# A lower bound from local energies: the out-of-plane π electrons of the molecule C=CN=C=O

The molecule C₃H₃NO (SMILES C=CN=C=O, with its heavy atoms numbered from the left). Bond lengths in Å: C1–C2 1.32; N–C4 1.19; C4–O 1.16. We keep 6 electrons in 5 atom-centred combinations of RHF/6-31G* orbitals, and freeze the other 30. They are 1 = p(C1), 2 = p(C2), 3 = p(N), 4 = p(C4), 5 = p(O). Only the Coulomb integrals (pp|qq) are kept, and the mean field of the others is included in h. Off-diagonal elements of h that are smaller than 30 millihartree are dropped.

H = Σ h_pq E_pq + ½ Σ (pq|rs) (E_pq E_rs − δ_qr E_ps), where E_pq = a†_p↑ a_q↑ + a†_p↓ a_q↓. It is defined by these rounded integrals, in units of 5 millihartree, with h_pq = h_qp and (pq|rs) = (qp|rs) = (rs|pq). Any others are zero.
h11 = −279, h22 = −332, h33 = −413, h44 = −385, h55 = −404, h12 = −31, h23 = −28, h34 = −39, h35 = 10, h45 = −40
(11|11) = 121, (11|22) = 68, (11|33) = 42, (11|44) = 32, (11|55) = 25, (22|22) = 126, (22|33) = 67, (22|44) = 41, (22|55) = 29, (33|33) = 148, (33|44) = 76, (33|55) = 45, (44|44) = 133, (44|55) = 78, (55|55) = 164

Proved bounds are rounded outwards, and the gaps between them come from the printed numbers. Means, estimates and other approximate numbers below are rounded one at a time, so a list of them can miss its exact total in the last digit, and one that shows as zero may just be small. The bounds and gains that are used to compare choices come from unrounded coefficients, so a proof with rounded ones can differ from them. Choices that are combined are tuned again together, so their gains do not simply add.

The aim is to bound the lowest energy E with three up and three down electrons from below, using only a guess at the sizes of the ground state's amplitudes.

## A trial state

For an upper bound use a Gutzwiller state ψ. Start from the determinant with these molecular orbitals, given as unnormalized combinations of orbitals 1 to 5:
two electrons in each of (3, 0, −5, 16, 50), (−4, 8, 50, 24, −3) and (50, 33, 2, −5, 0)
Expand it in occupations of the original orbitals, and multiply each term by g_p for every doubly occupied p, with g = (0.45, 0.9, 0.65, 0.9, 0.6).
Let z1 be the number of electrons in orbital 1 minus one, m1 its up electrons minus its down electrons, and so on. Summing exactly over the determinants of ψ gives, after rounding,
⟨z⟩ ≈ (0.05, −0.01, 0.44, −0.13, 0.64)
⟨z²⟩ ≈ (0.29, 0.32, 0.53, 0.44, 0.67)
The off-diagonal elements of h contribute −183.077 to its energy and the rest of H −1333.325, both rounded up, so E ≤ −1516.40.

## One square for each pair of determinants

Choose any positive number u_I for each determinant I. If H connects I and J by the element t, take the vector v = u_J |I⟩ ± u_I |J⟩, with the sign of t. The nonnegative operator |t| v v†/(u_I u_J) has that same element, and has |t| u_J/u_I and |t| u_I/u_J on its diagonal. Subtracting one of these for every such pair leaves a diagonal operator, with the values
e_I = H_II − Σ_J |H_IJ| u_J/u_I, summed over J ≠ I.
So E is at least the lowest of these local energies, which is Barta's inequality. The off-diagonal elements of H are the h_pq, for an electron that moves between p and q. Measure the local energies from −1373, the lowest H_II, and write a determinant by what each orbital holds.

Taking every u = 1 gives Gershgorin's bound.

The lowest local energies are those of these determinants, and of any with the same sum:
|↑↓↑↓2⟩: 0 − 2·39 − 2·31 − 2·28 − 40 − 10 = −246
|↑↓202⟩: 14 − 2·40 − 2·39 − 2·31 − 28 = −234
|20202⟩: 62 − 2·40 − 2·39 − 2·31 − 2·28 = −214
So E ≥ −1373 − 246 = −1619. The mean local energy, weighted by u², is about −67.12.
That mean is the energy of u itself when the signs are ignored, so no choice of u can give a bound above it.

## Improving the guess

Raising u for a determinant raises its own local energy and lowers its neighbours'. So u should grow where the local energy is lowest. Take u to be a product of factors g^f, like a Jastrow factor, where each f is a simple function of the occupations. These are the families to try:
- each orbital's charge: z1, z2, z3, z4, z5
- Gutzwiller factors: z1², z2², z3², z4², z5²
- spins across the strong hops: m1 m2, m2 m3, m3 m4, m4 m5
- charges across the strong hops: z1 z2, z2 z3, z3 z4, z4 z5
- both ends of a strong hop charged: z1² z2², z2² z3², z3² z4², z4² z5²
- other pairs of charges: z1 z3, z1 z4, z2 z4, z2 z5, z3 z5
- other coupled spins: m3 m5
A family is promising if it accounts for much of the variation in the local energy. So each round shows the share of its variance, weighted by u², that a least-squares fit gains from the family. But the bound depends only on the lowest local energies, so a family helps only if it tells those determinants from their neighbours. The last column is the lowest local energy with that family added, when all the g are tuned to make it highest (computed, not proved). We take the best by that column, for up to four rounds. After each choice we tune the g with a preference for values near 1, round them, and then adjust them in steps of 0.01 to raise the bound. That preference, as well as the rounding, can leave the bound below the value in the table.

## Round 1

| family | share of the variance | lowest local energy |
| --- | --- | --- |
| each orbital's charge | 28% | −221.3 |
| Gutzwiller factors | 27% | −211.6 |
| spins across the strong hops | 19% | −213.3 |
| charges across the strong hops | 32% | −225.2 |
| both ends of a strong hop charged | 15% | −228.0 |
| other pairs of charges | 45% | −246.0 |
| other coupled spins | 0% | −235.3 |

Take Gutzwiller factors. Tuning, rounding and adjusting the g gives
u = 1.01^(z1²) · 0.9^(z2²) · 1.03^(z3²) · 0.9^(z4²) · 1.47^(z5²)

The lowest local energies are those of these determinants, and of any with the same sum, where the ratios are shown rounded:
|↑↓↑↓2⟩: 0 − 134·0.9270 − 62·0.9090 − 40·0.6122 − 10·0.7007 ≈ −212.07
|↑↓202⟩: 14 − 78·1.0787 − 80·0.7559 − 62·0.9090 − 28·0.8738 ≈ −211.44
|202↑↓⟩: 71 − 80·1.32300 − 62·1.10011 − 56·1.07875 − 39·0.87379 − 10·1.42718 ≈ −211.81
So E ≥ −1373 − 212.08 = −1585.08. The mean local energy, weighted by u², is about −59.72.

## Round 2

| family | share of the variance | lowest local energy |
| --- | --- | --- |
| each orbital's charge | 34% | −185.8 |
| spins across the strong hops | 9% | −188.6 |
| charges across the strong hops | 48% | −169.5 |
| both ends of a strong hop charged | 3% | −183.3 |
| other pairs of charges | 31% | −171.8 |
| other coupled spins | 0% | −210.9 |

Take charges across the strong hops. Tuning, rounding and adjusting the g gives
u = 0.56^(z1²) · 0.55^(z2²) · 0.85^(z3²) · 0.63^(z4²) · 0.99^(z5²) · 0.44^(z1 z2) · 0.84^(z2 z3) · 0.77^(z3 z4) · 0.6^(z4 z5)

The lowest local energies are those of these determinants, and of any with the same sum, where the ratios are shown rounded:
|↑↓202⟩: 14 − 78·0.86275 − 80·0.74074 − 31·0.83333 − 31·0.58800 − 28·0.49824 ≈ −170.57
|↑↓↑2↓⟩: 38 − 40·1.571 − 39·1.349 − 62·0.700 − 28·0.723 − 28·0.429 − 10·1.080 − 10·0.656 ≈ −170.47
|22002⟩: 242 − 56·5.3034 − 80·1.2494 − 20·0.7778 ≈ −170.50
So E ≥ −1373 − 170.57 = −1543.57. The mean local energy, weighted by u², is about −112.80.

## Round 3

| family | share of the variance | lowest local energy |
| --- | --- | --- |
| each orbital's charge | 25% | −161.7 |
| spins across the strong hops | 27% | −153.5 |
| both ends of a strong hop charged | 1% | −159.9 |
| other pairs of charges | 26% | −160.2 |
| other coupled spins | 0% | −168.8 |

Take spins across the strong hops. Tuning, rounding and adjusting the g gives
u = 0.67^(z1²) · 0.92^(z2²) · 0.8^(z3²) · 0.74^(z4²) · 1.05^(z5²) · 0.38^(z1 z2) · 0.87^(z2 z3) · 0.71^(z3 z4) · 0.57^(z4 z5) · 0.42^(m1 m2) · 0.93^(m2 m3) · 0.9^(m3 m4) · 0.74^(m4 m5)

The lowest local energies are those of these determinants, and of any with the same sum, where the ratios are shown rounded:
|↑↓↓↑2⟩: 0 − 39·1.4156 − 62·0.7326 − 40·0.6343 − 39·0.4599 − 10·0.9964 ≈ −153.90
|↑↓202⟩: 14 − 80·0.7039 − 39·0.8167 − 39·0.7064 − 31·0.7831 − 31·0.5927 − 28·0.3429 ≈ −153.96
|↑↓2↑↓⟩: 28 − 40·1.4208 − 39·0.7360 − 40·0.7162 − 31·0.7831 − 31·0.5927 − 28·0.5367 − 10·1.0036 ≈ −153.90
So E ≥ −1373 − 153.97 = −1526.97. The mean local energy, weighted by u², is about −133.75.

## Round 4

| family | share of the variance | lowest local energy |
| --- | --- | --- |
| each orbital's charge | 34% | −146.8 |
| both ends of a strong hop charged | 1% | −153.0 |
| other pairs of charges | 35% | −145.9 |
| other coupled spins | 0% | −153.5 |

Take other pairs of charges. Tuning, rounding and adjusting the g gives
u = 0.5^(z1²) · 0.6^(z2²) · 0.7^(z3²) · 0.61^(z4²) · 0.91^(z5²) · 0.2^(z1 z2) · 0.54^(z2 z3) · 0.5^(z3 z4) · 0.64^(z4 z5) · 0.44^(m1 m2) · 0.94^(m2 m3) · 0.88^(m3 m4) · 0.87^(m4 m5) · 0.63^(z1 z3) · 0.59^(z1 z4) · 0.58^(z2 z4) · 1.02^(z2 z5) · 1.07^(z3 z5)

The lowest local energies are those of these determinants, and of any with the same sum, where the ratios are shown rounded:
|↑↓↑↓2⟩: 0 − 39·1.1811 − 40·0.5899 − 31·0.6328 − 31·0.6082 − 39·0.4225 − 28·0.2970 − 28·0.2699 − 10·0.7314 ≈ −147.79
|↑↓202⟩: 14 − 80·0.6193 − 39·0.8467 − 39·0.7481 − 31·0.7421 − 31·0.5870 − 28·0.3099 ≈ −147.62
|↑↓2↑↓⟩: 28 − 40·1.6148 − 39·0.8065 − 31·0.7700 − 31·0.5657 − 40·0.3526 − 10·1.2081 − 28·0.4286 ≈ −147.64
So E ≥ −1373 − 147.8 = −1520.8. The mean local energy, weighted by u², is about −142.46.

## Where the slack is

The bound is about 4.40 below the upper bound. In ψ the squares account for 1.61 of that, and local energies above the lowest for 2.78. Rounding accounts for the remaining 0.01. A perfect u would make all the local energies equal, and give about −1517.24 (computed, not proved), which is the lowest energy if every off-diagonal element of H is made negative. The rest of the way to E is the price of ignoring the signs, which can't all be favourable around every loop of moves.

## Result

So −1520.80 ≤ E ≤ −1516.40 is proved for this Hamiltonian. The window is 4.40 wide (about 22 millihartree). Diagonalizing in floating point gives E ≈ −1516.98, which isn't part of the proof.

# The same method for the out-of-plane π electrons of the molecule C=CN=C=O with its C1–C2 bond stretched to 1.50 Å

The molecule C₃H₃NO (SMILES C=CN=C=O, with its heavy atoms numbered from the left), with its C1–C2 bond stretched from 1.33 to 1.50 Å. Bond lengths in Å: N–C4 1.19; C4–O 1.16. We keep 6 electrons in 5 atom-centred combinations of RHF/6-31G* orbitals, and freeze the other 30. They are 1 = p(C1), 2 = p(C2), 3 = p(N), 4 = p(C4), 5 = p(O). Only the Coulomb integrals (pp|qq) are kept, and the mean field of the others is included in h. Off-diagonal elements of h that are smaller than 30 millihartree are dropped.

H = Σ h_pq E_pq + ½ Σ (pq|rs) (E_pq E_rs − δ_qr E_ps), where E_pq = a†_p↑ a_q↑ + a†_p↓ a_q↓. It is defined by these rounded integrals, in units of 5 millihartree, with h_pq = h_qp and (pq|rs) = (qp|rs) = (rs|pq). Any others are zero.
h11 = −269, h22 = −325, h33 = −411, h44 = −384, h55 = −404, h12 = −23, h23 = −27, h34 = −39, h35 = 10, h45 = −40
(11|11) = 117, (11|22) = 62, (11|33) = 40, (11|44) = 31, (11|55) = 24, (22|22) = 123, (22|33) = 67, (22|44) = 41, (22|55) = 29, (33|33) = 148, (33|44) = 76, (33|55) = 45, (44|44) = 133, (44|55) = 78, (55|55) = 164

The aim is to bound the lowest energy E with three up and three down electrons from below, using only a guess at the sizes of the ground state's amplitudes.

## A trial state

For an upper bound use a Gutzwiller state ψ. Start from the determinant with these molecular orbitals, given as unnormalized combinations of orbitals 1 to 5:
two electrons in each of (3, −1, −5, 16, 50), (−5, 9, 50, 24, −3) and (50, 28, 2, −4, −1)
Expand it in occupations of the original orbitals, and multiply each term by g_p for every doubly occupied p, with g = (0.35, 0.9, 0.65, 0.9, 0.6).
Summing exactly over the determinants of ψ gives, after rounding,
⟨z⟩ ≈ (0.07, −0.01, 0.43, −0.13, 0.64)
⟨z²⟩ ≈ (0.25, 0.28, 0.52, 0.44, 0.67)
The off-diagonal elements of h contribute −166.87 to its energy and the rest of H −1325.63, both rounded up, so E ≤ −1492.50.

## One square for each pair of determinants

The off-diagonal elements of H are the h_pq, for an electron that moves between p and q. Measure the local energies from −1364, the lowest H_II, and write a determinant by what each orbital holds.

Taking every u = 1 gives Gershgorin's bound.

The lowest local energies are those of these determinants, and of any with the same sum:
|↑↓↑↓2⟩: 0 − 2·39 − 2·27 − 2·23 − 40 − 10 = −228
|↑↓202⟩: 14 − 2·40 − 2·39 − 2·23 − 27 = −217
|20202⟩: 61 − 2·40 − 2·39 − 2·27 − 2·23 = −197
So E ≥ −1364 − 228 = −1592. The mean local energy, weighted by u², is about −57.04.

## Improving the guess

Take u to be a product of factors g^f, like a Jastrow factor, where each f is a simple function of the occupations. These are the families to try:
- each orbital's charge: z1, z2, z3, z4, z5
- Gutzwiller factors: z1², z2², z3², z4², z5²
- spins across the strong hops: m1 m2, m2 m3, m3 m4, m4 m5
- charges across the strong hops: z1 z2, z2 z3, z3 z4, z4 z5
- both ends of a strong hop charged: z1² z2², z2² z3², z3² z4², z4² z5²
- other pairs of charges: z1 z3, z1 z4, z2 z4, z2 z5, z3 z5
- other coupled spins: m3 m5
The last column is the lowest local energy with that family added, when all the g are tuned to make it highest (computed, not proved).

## Round 1

| family | share of the variance | lowest local energy |
| --- | --- | --- |
| each orbital's charge | 28% | −203.2 |
| Gutzwiller factors | 30% | −193.9 |
| spins across the strong hops | 18% | −196.0 |
| charges across the strong hops | 29% | −209.1 |
| both ends of a strong hop charged | 17% | −212.9 |
| other pairs of charges | 46% | −228.0 |
| other coupled spins | 0% | −217.1 |

Take Gutzwiller factors. Tuning, rounding and adjusting the g gives
u = 1.01^(z1²) · 0.88^(z2²) · 1.04^(z3²) · 0.9^(z4²) · 1.48^(z5²)

The lowest local energies are those of these determinants, and of any with the same sum, where the ratios are shown rounded:
|↑↓↑↓2⟩: 0 − 78·0.936 − 54·0.915 − 46·0.889 − 40·0.608 − 10·0.703 ≈ −194.66
|20202⟩: 61 − 78·1.06838 − 80·0.75075 − 54·1.09266 − 46·1.12511 ≈ −193.15
|202↑↓⟩: 71 − 80·1.332 − 54·1.093 − 46·1.125 − 39·0.865 − 10·1.423 ≈ −194.30
So E ≥ −1364 − 194.67 = −1558.67. The mean local energy, weighted by u², is about −49.58.

## Round 2

| family | share of the variance | lowest local energy |
| --- | --- | --- |
| each orbital's charge | 35% | −170.1 |
| spins across the strong hops | 8% | −172.7 |
| charges across the strong hops | 45% | −153.9 |
| both ends of a strong hop charged | 2% | −168.0 |
| other pairs of charges | 31% | −155.2 |
| other coupled spins | 0% | −193.5 |

Take charges across the strong hops. Tuning, rounding and adjusting the g gives
u = 0.57^(z1²) · 0.52^(z2²) · 0.85^(z3²) · 0.65^(z4²) · 1.04^(z5²) · 0.47^(z1 z2) · 0.79^(z2 z3) · 0.77^(z3 z4) · 0.63^(z4 z5)

The lowest local energies are those of these determinants, and of any with the same sum, where the ratios are shown rounded:
|↑↓↑↓2⟩: 0 − 39·1.13894 − 54·0.55949 − 46·0.63064 − 40·0.62500 − 39·0.45205 − 10·0.81731 ≈ −154.44
|↑↓202⟩: 14 − 78·0.8780 − 80·0.7176 − 23·0.7983 − 27·0.4711 − 23·0.4982 ≈ −154.43
|↑↓↑2↓⟩: 39 − 40·1.60000 − 39·1.30769 − 46·0.63064 − 27·0.72662 − 27·0.43081 − 10·1.08044 − 10·0.72327 ≈ −154.30
So E ≥ −1364 − 154.45 = −1518.45. The mean local energy, weighted by u², is about −100.28.

## Round 3

| family | share of the variance | lowest local energy |
| --- | --- | --- |
| each orbital's charge | 27% | −146.0 |
| spins across the strong hops | 23% | −139.5 |
| both ends of a strong hop charged | 1% | −145.9 |
| other pairs of charges | 28% | −144.7 |
| other coupled spins | 1% | −153.6 |

Take spins across the strong hops. Tuning, rounding and adjusting the g gives
u = 0.62^(z1²) · 0.91^(z2²) · 0.79^(z3²) · 0.74^(z4²) · 1.06^(z5²) · 0.41^(z1 z2) · 0.85^(z2 z3) · 0.7^(z3 z4) · 0.57^(z4 z5) · 0.45^(m1 m2) · 0.92^(m2 m3) · 0.9^(m3 m4) · 0.73^(m4 m5)

The lowest local energies are those of these determinants, and of any with the same sum, where the ratios are shown rounded:
|↑↑↓↓2⟩: 0 − 54·1.92124 − 40·0.77568 − 10·0.55615 ≈ −140.34
|↑↓↓↑2⟩: 0 − 39·1.4333 − 46·0.6731 − 40·0.6283 − 39·0.4657 − 10·0.9987 ≈ −140.14
|22002⟩: 232 − 54·4.478 − 80·1.422 − 20·0.827 ≈ −140.11
So E ≥ −1364 − 140.34 = −1504.34. The mean local energy, weighted by u², is about −118.98.

## Round 4

| family | share of the variance | lowest local energy |
| --- | --- | --- |
| each orbital's charge | 36% | −132.0 |
| both ends of a strong hop charged | 1% | −138.9 |
| other pairs of charges | 36% | −131.3 |
| other coupled spins | 0% | −139.5 |

Take other pairs of charges. Tuning, rounding and adjusting the g gives
u = 0.44^(z1²) · 0.57^(z2²) · 0.67^(z3²) · 0.6^(z4²) · 0.91^(z5²) · 0.2^(z1 z2) · 0.49^(z2 z3) · 0.47^(z3 z4) · 0.6^(z4 z5) · 0.46^(m1 m2) · 0.92^(m2 m3) · 0.88^(m3 m4) · 0.83^(m4 m5) · 0.61^(z1 z3) · 0.59^(z1 z4) · 0.55^(z2 z4) · 0.98^(z2 z5) · 1.01^(z3 z5)

The lowest local energies are those of these determinants, and of any with the same sum, where the ratios are shown rounded:
|↑↓↓↑2⟩: 0 − 39·1.3772 − 40·0.5802 − 39·0.4860 − 23·0.6398 − 23·0.6145 − 10·0.8485 ≈ −133.21
|↑↑↓2↓⟩: 39 − 40·1.3347 − 27·1.8241 − 27·1.3320 − 39·0.8527 ≈ −132.86
|22002⟩: 232 − 54·5.1300 − 80·0.9421 − 20·0.6450 ≈ −133.29
So E ≥ −1364 − 133.29 = −1497.29. The mean local energy, weighted by u², is about −128.20.

## Where the slack is

The bound is about 4.79 below the upper bound. In ψ the squares account for 1.62 of that, and local energies above the lowest for 3.16. Rounding accounts for the remaining 0.01. A perfect u would make all the local energies equal, and give about −1493.45 (computed, not proved), which is the lowest energy if every off-diagonal element of H is made negative. The rest of the way to E is the price of ignoring the signs, which can't all be favourable around every loop of moves.

## Result

So −1497.29 ≤ E ≤ −1492.50 is proved for this Hamiltonian. The window is 4.79 wide (about 24 millihartree). Diagonalizing in floating point gives E ≈ −1493.12, which isn't part of the proof.

# The same method for the out-of-plane π electrons of the molecule C=CN=C=O with its C1–C2 bond stretched to 2.50 Å

The molecule C₃H₃NO (SMILES C=CN=C=O, with its heavy atoms numbered from the left), with its C1–C2 bond stretched from 1.33 to 2.50 Å. Bond lengths in Å: N–C4 1.19; C4–O 1.16. We keep 6 electrons in 5 atom-centred combinations of RHF/6-31G* orbitals, and freeze the other 30. They are 1 = p(C1), 2 = p(C2), 3 = p(N), 4 = p(C4), 5 = p(O). Only the Coulomb integrals (pp|qq) are kept, and the mean field of the others is included in h. Off-diagonal elements of h that are smaller than 30 millihartree are dropped.

H = Σ h_pq E_pq + ½ Σ (pq|rs) (E_pq E_rs − δ_qr E_ps), where E_pq = a†_p↑ a_q↑ + a†_p↓ a_q↓. It is defined by these rounded integrals, in units of 5 millihartree, with h_pq = h_qp and (pq|rs) = (qp|rs) = (rs|pq). Any others are zero.
h11 = −260, h22 = −267, h33 = −378, h44 = −365, h55 = −390, h12 = −6, h23 = −27, h34 = −39, h35 = 10, h45 = −40
(11|11) = 107, (11|22) = 40, (11|33) = 30, (11|44) = 26, (11|55) = 21, (22|22) = 123, (22|33) = 67, (22|44) = 41, (22|55) = 29, (33|33) = 148, (33|44) = 75, (33|55) = 45, (44|44) = 134, (44|55) = 79, (55|55) = 165

The aim is to bound the lowest energy E with three up and three down electrons from below, using only a guess at the sizes of the ground state's amplitudes.

## A trial state

For an upper bound use a Gutzwiller state ψ. Start from the determinant with these molecular orbitals, given as unnormalized combinations of orbitals 1 to 5:
two electrons in each of (0, −4, −3, 19, 50), (−1, 19, 50, 22, −4) and (50, 5, −1, −1, 1)
Expand it in occupations of the original orbitals, and multiply each term by g_p for every doubly occupied p, with g = (0.5, 0.65, 0.75, 0.9, 0.6).
Summing exactly over the determinants of ψ gives, after rounding,
⟨z⟩ ≈ (0.93, −0.64, 0.39, −0.22, 0.53)
⟨z²⟩ ≈ (0.93, 0.67, 0.51, 0.46, 0.58)
The off-diagonal elements of h contribute −146.55 to its energy and the rest of H −1233.80, both rounded up, so E ≤ −1380.35.

## One square for each pair of determinants

The off-diagonal elements of H are the h_pq, for an electron that moves between p and q. Measure the local energies from −1258, the lowest H_II, and write a determinant by what each orbital holds.

Taking every u = 1 gives Gershgorin's bound.

The lowest local energies are those of these determinants, and of any with the same sum:
|↑↓↑↓2⟩: 0 − 2·39 − 2·27 − 40 − 2·6 − 10 = −194
|20202⟩: 6 − 2·40 − 2·39 − 2·27 − 2·6 = −218
|2↑↓↑↓⟩: 15 − 2·40 − 2·39 − 2·27 − 6 = −203
So E ≥ −1258 − 218 = −1476. The mean local energy, weighted by u², is about −38.72.

## Improving the guess

Take u to be a product of factors g^f, like a Jastrow factor, where each f is a simple function of the occupations. These are the families to try:
- each orbital's charge: z1, z2, z3, z4, z5
- Gutzwiller factors: z1², z2², z3², z4², z5²
- spins across the strong hops: m2 m3, m3 m4, m4 m5
- charges across the strong hops: z2 z3, z3 z4, z4 z5
- both ends of a strong hop charged: z2² z3², z3² z4², z4² z5²
- other pairs of charges: z1 z2, z1 z3, z2 z4, z2 z5, z3 z5
- other coupled spins: m1 m2, m3 m5
The last column is the lowest local energy with that family added, when all the g are tuned to make it highest (computed, not proved).

## Round 1

| family | share of the variance | lowest local energy |
| --- | --- | --- |
| each orbital's charge | 43% | −199.2 |
| Gutzwiller factors | 30% | −204.2 |
| spins across the strong hops | 12% | −212.5 |
| charges across the strong hops | 19% | −206.2 |
| both ends of a strong hop charged | 16% | −206.2 |
| other pairs of charges | 30% | −203.0 |
| other coupled spins | 5% | −214.2 |

Take each orbital's charge. Tuning, rounding and adjusting the g gives
u = 2.46^(z1) · 0.77^(z2) · 0.8^(z3) · 0.78^(z4) · 0.85^(z5)

The lowest local energies are those of these determinants, and of any with the same sum, where the ratios are shown rounded:
|↑↓↑↓2⟩: 0 − 39·1.0256 − 39·0.9750 − 40·0.9176 − 27·1.0390 − 27·0.9625 − 6·3.1948 − 10·0.9412 − 6·0.3130 ≈ −199.23
|20202⟩: 6 − 78·0.9750 − 80·0.9176 − 54·0.9625 − 12·0.3130 ≈ −199.19
|2↑↓↑↓⟩: 15 − 40·1.08974 − 39·1.02564 − 39·0.97500 − 40·0.91765 − 27·1.03896 − 27·0.96250 − 6·0.31301 ≈ −199.24
So E ≥ −1258 − 199.24 = −1457.24. The mean local energy, weighted by u², is about −63.52.

## Round 2

| family | share of the variance | lowest local energy |
| --- | --- | --- |
| Gutzwiller factors | 28% | −171.2 |
| spins across the strong hops | 17% | −160.6 |
| charges across the strong hops | 10% | −187.4 |
| both ends of a strong hop charged | 9% | −186.7 |
| other pairs of charges | 43% | −197.6 |
| other coupled spins | 1% | −169.8 |

Take spins across the strong hops. Tuning, rounding and adjusting the g gives
u = 1.53^(z1) · 0.69^(z2) · 0.99^(z3) · 0.74^(z4) · 1.33^(z5) · 0.81^(m2 m3) · 1.02^(m3 m4) · 0.77^(m4 m5)

The lowest local energies are those of these determinants, and of any with the same sum, where the ratios are shown rounded:
|20202⟩: 6 − 80·0.72259 − 78·0.73282 − 54·0.86046 − 12·0.45098 ≈ −160.84
|2↑↓↑↓⟩: 15 − 40·1.4116 − 39·0.8511 − 27·1.1854 − 39·0.4755 − 40·0.4370 − 27·0.5758 − 6·0.3653 ≈ −160.43
|↑↓↑2↓⟩: 41 − 40·1.7621 − 39·1.4073 − 27·1.1622 − 27·0.5645 − 10·1.0882 − 6·1.7961 − 10·0.6029 − 6·0.3653 ≈ −160.87
So E ≥ −1258 − 160.87 = −1418.87. The mean local energy, weighted by u², is about −94.49.

## Round 3

| family | share of the variance | lowest local energy |
| --- | --- | --- |
| Gutzwiller factors | 17% | −150.0 |
| charges across the strong hops | 29% | −148.5 |
| both ends of a strong hop charged | 4% | −147.4 |
| other pairs of charges | 46% | −131.9 |
| other coupled spins | 5% | −154.9 |

Take other pairs of charges. Tuning, rounding and adjusting the g gives
u = 1.19^(z1) · 0.48^(z2) · 0.92^(z3) · 1.11^(z4) · 1.71^(z5) · 0.77^(m2 m3) · 0.86^(m3 m4) · 0.75^(m4 m5) · 1.32^(z1 z2) · 1.3^(z1 z3) · 1.22^(z2 z4) · 1.38^(z2 z5) · 1.43^(z3 z5)

The lowest local energies are those of these determinants, and of any with the same sum, where the ratios are shown rounded:
|↑↓↓↑2⟩: 0 − 39·1.32376 − 39·0.94234 − 40·0.55825 − 6·1.76751 − 10·0.80119 − 6·0.54766 ≈ −132.61
|202↑↓⟩: 15 − 40·1.4607 − 39·0.5705 − 27·0.8000 − 27·0.5917 − 40·0.3851 − 10·0.9035 − 12·0.4096 ≈ −132.61
|↑↓2↑↓⟩: 38 − 40·1.6522 − 39·1.1752 − 27·0.6067 − 6·2.4416 − 40·0.3404 − 10·1.2481 − 6·0.2351 ≈ −132.46
So E ≥ −1258 − 132.62 = −1390.62. The mean local energy, weighted by u², is about −85.22.

## Round 4

| family | share of the variance | lowest local energy |
| --- | --- | --- |
| Gutzwiller factors | 27% | −127.1 |
| charges across the strong hops | 8% | −128.4 |
| both ends of a strong hop charged | 8% | −130.0 |
| other coupled spins | 6% | −129.3 |

Take Gutzwiller factors. Tuning, rounding and adjusting the g gives
u = 1.83^(z1) · 0.4^(z2) · 0.92^(z4) · 1.5^(z5) · 0.8^(m2 m3) · 0.91^(m3 m4) · 0.67^(m4 m5) · 0.85^(z1 z2) · 0.79^(z1 z3) · 1.87^(z2 z4) · 2.07^(z2 z5) · 1.34^(z3 z5) · 0.58^(z1²) · 1.11^(z2²) · 0.79^(z3²) · 1.07^(z4²) · 1.04^(z5²)

The lowest local energies are those of these determinants, and of any with the same sum, where the ratios are shown rounded:
|↑↓↑↓2⟩: 0 − 39·0.8963 − 27·1.0331 − 40·0.5742 − 39·0.4225 − 27·0.3945 − 6·1.3392 − 10·0.5502 − 6·0.2742 ≈ −128.13
|20↑↓2⟩: 6 − 39·1.6552 − 40·0.6356 − 39·0.3575 − 27·0.4306 − 10·1.1248 − 6·0.7467 − 6·0.4779 ≈ −128.14
|2↑↓↑↓⟩: 15 − 40·1.1062 − 27·1.4833 − 39·0.4802 − 40·0.4161 − 39·0.3540 − 27·0.2747 − 6·0.3347 ≈ −127.90
So E ≥ −1258 − 128.15 = −1386.15. The mean local energy, weighted by u², is about −113.27.

## Where the slack is

The bound is about 5.80 below the upper bound. In ψ the squares account for 4.15 of that, and local energies above the lowest for 1.64. Rounding accounts for the remaining 0.01. A perfect u would make all the local energies equal, and give about −1382.49 (computed, not proved), which is the lowest energy if every off-diagonal element of H is made negative. The rest of the way to E is the price of ignoring the signs, which can't all be favourable around every loop of moves.

## Result

So −1386.15 ≤ E ≤ −1380.35 is proved for this Hamiltonian. The window is 5.80 wide (about 29 millihartree). Diagonalizing in floating point gives E ≈ −1380.88, which isn't part of the proof.